Weighted clusters for the spin-1/2 Heisenberg model on the anisotropic triangular lattice, J = (1, 0.5)

Spins 1/2 sit on the infinite anisotropic triangular lattice. Its 2D cell has one site (A), and A(0,1) is A shifted by (0,1) cells. Each cell's three bonds form two symmetry classes:
class 1, J₁ = 1: A–A(0,1), A–A(1,−1) (making a connected net)
class 2, J₂ = 0.5: A–A(1,0) (making chains)
H = Σ J Sᵢ·Sⱼ counts each bond once, with ħ = 1. Bound the ground-state energy per site, e.

Bounds are rounded outwards (lower ones down, upper ones up), and a tiny safety margin can shift even round values. Unless stated otherwise, gaps and percentages come from the printed numbers.

Let c₁, c₂ be the means of ⟨S·S⟩ over each class. Then e = 2c₁ + 0.5 c₂. Adding angular momenta shows 4c₁ ≥ −3/2 on a four-arm star (A, A(0,1), A(0,−1), A(1,−1), A(−1,1)) and 2c₁ + c₂ ≥ −3/4 on a triangle (A, A(1,0), A(0,1)). Multiplying by 0.25 and 0.5 and summing gives e ≥ −0.7500.

Any state bounds e from above. These repeat a unit along the given cell vectors, perhaps with commuting or disjoint gates on top, so that interval arithmetic can evaluate them on the infinite lattice.
optimized unit | repeated by | e ≤
two unentangled spins | (1,0) (1,−2) | −0.375 + 10⁻⁶
two spins with 6 commuting gates exp(−iθSᶻSᶻ), one a bond, in local axes | (1,0) (1,−2) | −0.5336
one 16-site cluster | (4,−4) (2,2) | −0.5325
one 16-site cluster joined by three 4-site gates | (4,−4) (2,2) | −0.5663

For Anderson's cluster bound, spread one cell's total couplings, 2 for c₁ and 0.5 for c₂, over the matching terms in a cluster, to make an operator W. Averaged over its symmetry copies, ⟨W⟩ = e in the ground state, so e ≥ λ for its lowest eigenvalue λ. The weights can be tuned, and other terms added with weights that cancel over equivalent places, since neither changes that average. These are six of 48 clusters tried with tuned weights, each the best trade-off of bound and simplicity in its size range, except V, picked as a weaker contrast:
I, A with four of its six neighbours: A, A(0,1), A(0,−1), A(1,−1), A(−1,1)
II, A with four of its six neighbours and two further sites: A, A(0,1), A(0,−1), A(1,−1), A(−1,1), A(1,−2), A(−1,2)
III, a triangle with seven of its nine neighbours and one further site: A, A(1,0), A(0,1), A(1,−1), A(0,2), A(−1,2), A(−1,3), A(1,1), A(−1,1), A(0,−1), A(2,−1)
IV, a triangle with seven of its nine neighbours and three further sites: A, A(1,0), A(0,1), A(1,−1), A(0,2), A(−1,2), A(−1,3), A(1,1), A(−1,1), A(0,−1), A(2,−1), A(1,−2), A(2,−2)
V, A with its six neighbours and six further sites: A, A(1,0), A(−1,0), A(0,1), A(0,−1), A(1,−1), A(−1,1), A(1,−2), A(−1,2), A(1,1), A(−1,−1), A(2,−1), A(−2,1)
VI, a class-2 bond with six of its eight neighbours and six further sites: A, A(1,0), A(0,1), A(1,−1), A(0,2), A(1,−2), A(−1,2), A(2,−2), A(−1,3), A(2,−3), A(0,−1), A(1,1), A(−1,1), A(2,−1)

The table has certified lower bounds on e, with the number of free weights in brackets. The gap is from a row's best bound to the best trial state's energy, relative to that energy's magnitude, 0.5663.
cluster | sites | bonds by class | equal weights | tuned weights | added pair terms | added four-site terms | gap | seconds
I | 5 | 4+2 | −0.6251 | none free | none free | none free | 10% | <0.1
II | 7 | 8+2 | −0.7204 | −0.6251 (1) | −0.6251 (2) | none free | 10% | <0.1
III | 11 | 14+6 | −0.6587 | −0.6144 (9) | −0.6087 (20) | not run | 7.5% | 0.6
IV | 13 | 18+7 | −0.6855 | −0.6090 (12) | −0.6040 (31) | not run | 6.7% | 5
V | 13 | 16+8 | −0.6710 | −0.6211 (5) | −0.6170 (12) | not run | 9.0% | 2
VI | 14 | 20+7 | −0.6576 | −0.6065 (6) | −0.6030 (16) | not run | 6.5% | 3
On VI, tuned weights close 56% of the gap from −0.6576 and added pair terms 3.8%. The 11 sites of III beat the 13 of V by 0.0083.

Number the sites of VI from 1 to 14. Each row's terms share its weight evenly.
for | terms | equal weight | mean in a ground state of that W | tuned weight
c₁ | 1–3, 1–4, 2–3, 2–4 | 0.4 | −0.288 | 0.96
c₁ | 1–11, 1–13, 2–12, 2–14 | 0.4 | −0.383 | 0.35
c₁ | 3–5, 3–7, 4–6, 4–8 | 0.4 | −0.341 | 0.62
c₁ | 5–9, 6–10, 7–9, 8–10 | 0.4 | −0.387 | 0.05
c₁ | 5–12, 6–11, 7–13, 8–14 | 0.4 | −0.441 | 0.02
c₂ | 1–2 | 1/14 | 0.095 | 0.14
c₂ | 3–12, 3–13, 4–11, 4–14 | 2/7 | 0.182 | 0.18
c₂ | 5–7, 6–8 | 1/7 | 0.137 | 0.18
Equal weights let c₁ be −0.441 on 5–12 but −0.288 on the equivalent 1–3. Tuning gives these two terms the weights 0.0050 and 0.24, and both means become −0.346 in a mixture of the tuned W's lowest states. For total Sᶻ = 0, 1, 2, 3, 4, W's lowest levels are −0.6067, −0.6067, −0.5998, −0.5948, −0.5193, and no other sector goes below the least of them. With these rounded weights, interval Cholesky factorization proves W ≥ −0.6067, so e ≥ −0.6067. The table's −0.6065 comes from a separate certificate, with the weights tuned to seven decimals.

That optimum still tells apart operators that the lattice makes equivalent. Added terms equalize the sets (a), (b) and (c) in turn, each the best of up to four tried, using seven of the ten further free weights.
set | added terms | mean just before its turn | weight
(a) | S·S on 1–9, 1–10, 2–9, 2–10 | −0.168 | −0.02
(a) | S·S on 3–6, 3–8, 4–5, 4–7 | −0.155 | 0.07
(a) | S·S on 5–14, 6–13, 7–11, 8–12 | −0.292 | −0.05
(b) | S·S on 1–5, 1–8, 2–6, 2–7 | 0.184 | −0.01
(b) | S·S on 3–11, 3–14, 4–12, 4–13 | 0.179 | −0.03
(b) | S·S on 9–12, 9–13, 10–11, 10–14 | 0.206 | 0.04
(c) | S·S on 1–6, 1–7, 2–5, 2–8 | 0.189 | 0
(c) | S·S on 3–4 | 0.192 | 0.1
(c) | S·S on 3–9, 4–10 | 0.185 | −0.09
(c) | S·S on 11–13, 12–14 | 0.185 | −0.01
The eight earlier weights are now 0.99, 0.46, 0.49, 0.02, 0.04, 0.1, 0.26, 0.14. With this rounding, W ≥ −0.6031, so e ≥ −0.6031, a gain of 0.0036. With unrounded weights, the three steps bring 60%, 30% and 11% of the gain (101% in all, owing to rounding). The table's −0.6030 comes from a separate certificate, with all 16 free weights tuned to seven decimals.

The best lower bound is the table's entry for VI with added pair terms, whose certificate isn't printed. So −0.6030 ≤ e ≤ −0.5663, which is 0.1913 to 0.2280 below the unentangled state's −0.375. Diagonalizing 18 sites with periods (5,−2) (1,−4) gives an uncertified −0.6050, which the lower bound rules out for the infinite lattice.
uncertified mean | optimum of cluster VI | best trial state | difference × coefficient in e
c₁ | −0.3457 | −0.3276 | 0.0362
c₂ | 0.1770 | 0.1776 | 0.0003
The last column adds up to 0.0365, which differs from cluster VI's gap of 0.0367 owing to rounding.

Retuning cluster IV, without added terms, at other values of J₂ gives these bounds, beside its uncertified means:
J₂ | e ≥ | c₁ | c₂
−0.1 | −0.7352 | −0.36 | 0.23
0.1 | −0.6908 | −0.36 | 0.22
0.3 | −0.6481 | −0.36 | 0.21
0.7 | −0.5833 | −0.30 | 0.02
0.9 | −0.5940 | −0.22 | −0.17
1.3 | −0.7214 | −0.10 | −0.40
Used as a trial state at another J₂, the original ground state has energy e + (c₂)(J₂ − 0.5), which can't be below that row's bound. Since e ≤ −0.5663, J₂ = 0.9 gives c₂ ≥ (−0.5940 + 0.5663)/0.4 ≥ −0.070.